A particle in a floor plan of nine rectangles

· A · · · ·
B C D E F G
H I · · · ·

The columns are 3, 4, 2, 1, 4 and 2 wide, and the rows, from the top, 1, 2 and 3 high. Bound the lowest eigenvalue λ of the continuum −∇² in the lettered region, with ψ = 0 on its walls. Which shared edges matter most to the lower bound?

Bounds are rounded outwards (lower ones down, upper ones up). Gaps and losses come from the printed bounds.

Enlarging the region lowers λ, so the enclosing 16×6 box gives λ ≥ π²(1/256 + 1/36) ≥ 0.3127. Rounding it into a disc of the same area 57 also lowers it (Faber–Krahn), so λ ≥ 2.4048²π/57 ≥ 0.3187. Along a wall-to-wall chord of length ℓ, the kinetic energy is at least π²/ℓ² per unit probability. Summed over the axis-parallel chords through a point, 1/ℓ² is 1/256 + 1/36 = 73/2304 in C; 1/256 + 1/25 = 281/6400 in B; 1/49 + 1/36 = 85/1764 in I; 1/49 + 1/25 = 74/1225 in H; 1/36 + 1/16 = 13/144 in A; 1/256 + 1/4 = 65/256 in D, E, F and G. So λ ≥ 73π²/2304 ≥ 0.3127.

The inscribed 7×5 rectangle BCHI gives λ ≤ 74π²/1225 ≤ 0.5963. A better trial state mixes the normalized ground states of two rectangles, each extended by zero: u₁ on BCHI (7×5, level 0.5963) and u₂ on ACI (4×6, level 0.8911). Where they overlap, (∫uᵢuⱼ, ∫∇uᵢ·∇uⱼ) is (0.662, 0.316) for u₁u₂. These are rounded to the safe side, and ψ = 5u₁ + u₂ has ∫ψ² ≥ 32.62 and ∫|∇ψ|² ≤ 18.9586, so λ ≤ 0.5812.

Hersch's method gives each shared edge its own number p, and adds p∫ψ² over that edge to the energy on one side and −p∫ψ² on the other, which changes nothing in total. Each rectangle then separates into intervals with these Robin coefficients at their ends (∞ at walls), and λ is at least the lowest rectangle's level. The table gives each interval's two coefficients and its ground state, with rounded constants and coordinates measured within the rectangle, and adds up the exact levels, each rounded down.

rectangle | x ends: ground state | y ends: ground state | level ≥
A | (∞, ∞): sin(πx/4) | (−1.03, ∞): sinh(0.301(1−y)) | 0.616 − 0.091 = 0.525
B | (∞, −0.3): sin(0.181x) | (−0.13, ∞): sin(0.693(2−y)) | 0.032 + 0.479 = 0.511
C | (0.3, 1.4): sin(0.458(4−x) + 0.32) | (0, 1.03): cos(0.543y) | 0.210 + 0.294 = 0.504
D | (−1.4, 1.4): exp(−1.4x) | (∞, ∞): sin(πy/2) | −1.960 + 2.467 = 0.507
E | (−1.4, 1.4): exp(−1.4x) | (∞, ∞): sin(πy/2) | −1.960 + 2.467 = 0.507
F | (−1.4, 1.41): sinh(1.40(4−x) + 2.8) | (∞, ∞): sin(πy/2) | −1.960 + 2.467 = 0.507
G | (−1.41, ∞): sinh(1.40(2−x)) | (∞, ∞): sin(πy/2) | −1.959 + 2.467 = 0.508
H | (∞, −0.17): sin(0.385x) | (∞, 0.13): sin(0.595y) | 0.148 + 0.354 = 0.502
I | (0.17, ∞): sin(0.478(4−x)) | (∞, 0): sin(πy/6) | 0.228 + 0.274 = 0.502

Hence λ ≥ 0.502, set by H and I. Subdividing tightens this. Each row below uses the optimal p on its grid for the lower bound, and Rayleigh–Ritz with piecewise biquadratic functions for the upper one. Graded parts grow as 1:3:5:… from both ends.

parts per side | numbers p | functions | lower | upper | gap/upper | time
1 | 9 | 19 | 0.504 | 0.536 | 6.0% | 5 ms
2 equal | 54 | 109 | 0.510 | 0.529 | 3.6% | 10 ms
4 equal | 252 | 505 | 0.5177 | 0.5268 | 1.7% | 30 ms
8 equal | 1080 | 2161 | 0.5217 | 0.5260 | 0.82% | 80 ms
8 graded | 1080 | 2161 | 0.5236 | 0.5255 | 0.36% | 70 ms
16 graded | 4464 | 8929 | 0.52487 | 0.52542 | 0.10% | 0.5 s

The certificate's 0.502 closes 89% of the gap between Faber–Krahn's 0.3187 and the upper bound 0.52542.

The undivided rectangles give 0.5047 with optimal p. Here one edge at a time is held at p = 0, a plain Neumann cut, and the others are re-optimized.

edge | size of its best p | λ ≥ | loss
A–C | 1.04 | 0.3602 | 0.1445
C–D | 1.40 | 0.4427 | 0.0620
B–C | 0.30 | 0.4801 | 0.0246
H–I | 0.17 | 0.4853 | 0.0194
B–H | 0.14 | 0.4977 | 0.0070
D–E | 1.40 | 0.5046 | 0.0001
C–I | 0.002 | 0.5047 | <0.0001
E–F | 1.40 | 0.5047 | <0.0001
F–G | 1.41 | 0.5047 | <0.0001

The largest p, 1.41 at F–G, isn't the most needed: its two rectangles hold <0.1% of the best trial state, and those of A–C hold 33%.